A donor with 35 nuclei, in a field

An electron spin 1/2 has H = 400 Sᶻ + Σ A S·I (model values, MHz) with 1 × ²⁰⁹Bi (I = 9/2, A = 30), 4 × ²⁹Si (I = 1/2, A = 12), 6 × ²⁹Si (I = 1/2, A = 10) and 24 × ²⁹Si (I = 1/2, A = 1). Bound the lowest energy E at M = Sᶻ + Σ Iᶻ = −9, 0 and 15.

Bounds are rounded outwards (lower ones down, upper ones up), and the pieces' minima and the coefficients in Hψ/ψ are rounded down. Gains and percentages come from the printed bounds.

A star of bonds has no sign problem, so by Perron–Frobenius each group's total spin K is maximal in the lowest state, K = (9/2, 2, 3, 12). Give each a piece A S·K + βSᶻ − μm, with m = Sᶻ + Kᶻ. These sum to H − μM if Σβ = 400 + 3μ, and then E ≥ μM + the sum of their minima. Their lower Breit–Rabi levels are −A/4 − μm − ½√(A²(K+½)² + 2Aβm + β²), or AK/2 ± β/2 − μm in the stretched states m = ±(K+½). With μ = 0, β = (241, 78, 73, 8) gives E ≥ −193.525 − 52.478 − 53.008 − 10.303 = −309.314 at every M.

Barta's bound is E ≥ min Hψ/ψ for any ψ > 0, with the off-diagonal elements made negative. View a group as 2K qubits with n up, and take ψ = Π zⁿ. To the diagonal energy, flip-flops add −Σ|A|z(2K − n)/2 with the electron up, and −Σ|A|n/(2z) with it down.

M = −9. The basis state Sᶻ = −1/2, Kᶻ = (9/2, 2, −3, −12) gives E ≤ −(400 + 30×9/2 + 12×2 − 10×3 − 1×12)/2 = −258.5. With μ = −5.7 the minima are:
  A = 30, β = 169, at m = 4: −7.5 + 22.8 − ½√(150² + 40560 + 169²) ≥ −136.045
  A = 12, β = 90, at m = 1/2: −3 + 2.85 − ½√(30² + 1080 + 90²) ≥ −50.350
  A = 10, β = 116, at m = −3/2: −2.5 − 8.55 − ½√(35² − 3480 + 116²) ≥ −63.968
  A = 1, β = 7.9, at m = −25/2 (stretched): 6 − 3.95 − 71.25 ≥ −69.200
So E ≥ −136.045 − 50.350 − 63.968 − 69.200 + 51.3 = −268.263. With z = (2.5, 2, 1.3, 0.059), Hψ/ψ is at least:
  electron up, Σn = 12: −325.708 + 52.5n₁ + 18n₂ + 11.5n₃ + 0.529n₄, least at (0, 0, 0, 12): −319.36
  electron down, Σn = 13: −99.5 − 21n₁ − 9n₂ − 8.847n₃ − 8.975n₄, least at (9, 4, 0, 0): −324.5
So E ≥ −324.5 by Barta. Diagonalizing 565 states certifies [−263.543, −263.542], with ⟨Kᶻ⟩ ≈ (4.37, 1.11, −2.00, −12.00).

M = 0. The basis state Sᶻ = −1/2, Kᶻ = (9/2, 2, 3, −9) gives E ≤ −(400 + 30×9/2 + 12×2 + 10×3 − 1×9)/2 = −290. With μ = −0.6 the minima are:
  A = 30, β = 216, at m = 4: −7.5 + 2.4 − ½√(150² + 51840 + 216²) ≥ −179.023
  A = 12, β = 73, at m = 3/2: −3 + 0.9 − ½√(30² + 2628 + 73²) ≥ −49.156
  A = 10, β = 67, at m = 5/2: −2.5 + 1.5 − ½√(35² + 3350 + 67²) ≥ −48.603
  A = 1, β = 42.2, at m = −17/2: −0.25 − 5.1 − ½√(12.5² − 717.4 + 42.2²) ≥ −22.813
So E ≥ −179.023 − 49.156 − 48.603 − 22.813 = −299.595. With z = (2.5, 2.5, 2.5, 2.5), Hψ/ψ is at least:
  electron up, Σn = 21: −403 + 52.5n₁ + 21n₂ + 17.5n₃ + 1.75n₄, least at (0, 0, 0, 21): −366.25
  electron down, Σn = 22: −99.5 − 21n₁ − 8.4n₂ − 7n₃ − 0.7n₄, least at (9, 4, 6, 3): −366.2
So E ≥ −366.25 by Barta. Diagonalizing 700 states certifies [−294.1134, −294.1133], with ⟨Kᶻ⟩ ≈ (4.49, 2.00, 3.00, −9.00).

M = 15. The basis state Sᶻ = −1/2, Kᶻ = (9/2, 2, 3, 6) gives E ≤ −(400 + 30×9/2 + 12×2 + 10×3 + 1×6)/2 = −297.5. With μ = −0.4 the minima are:
  A = 30, β = 224, at m = 4: −7.5 + 1.6 − ½√(150² + 53760 + 224²) ≥ −183.690
  A = 12, β = 73, at m = 3/2: −3 + 0.6 − ½√(30² + 2628 + 73²) ≥ −49.456
  A = 10, β = 68.8, at m = 5/2: −2.5 + 1 − ½√(35² + 3440 + 68.8²) ≥ −49.973
  A = 1, β = 33, at m = 13/2: −0.25 + 2.6 − ½√(12.5² + 429 + 33²) ≥ −18.109
So E ≥ −183.690 − 49.456 − 49.973 − 18.109 − 6 = −307.228. With z = (4.987, 13.97, 16.96, 178.6), Hψ/ψ is at least:
  electron up, Σn = 36: −3561.025 + 89.805n₁ + 89.82n₂ + 89.8n₃ + 89.8n₄, least at (6, 0, 6, 24): −328.195
  electron down, Σn = 37: −99.5 − 18.008n₁ − 6.43n₂ − 5.295n₃ − 0.503n₄, least at (9, 4, 6, 18): −328.116
So E ≥ −328.195 by Barta. Diagonalizing 189 states certifies [−301.5391, −301.5390], with ⟨Kᶻ⟩ ≈ (4.49, 2.00, 3.00, 6.00).

Each bound's distance from the upper end of E's enclosure, relative to that end's gain below the basis state. The last two bounds optimize a log ψ that is quadratic in the n's:
M | gain | pieces | Barta | quadratic, lower | quadratic, upper
−9 | 5.042 | 94% | 1209% | −266.45 (58%) | −263.478 (1.3%)
0 | 4.1133 | 133% | 1754% | −296.57 (60%) | −294.1131 (<0.01%)
15 | 4.039 | 141% | 660% | −302.68 (28%) | −301.5389 (<0.01%)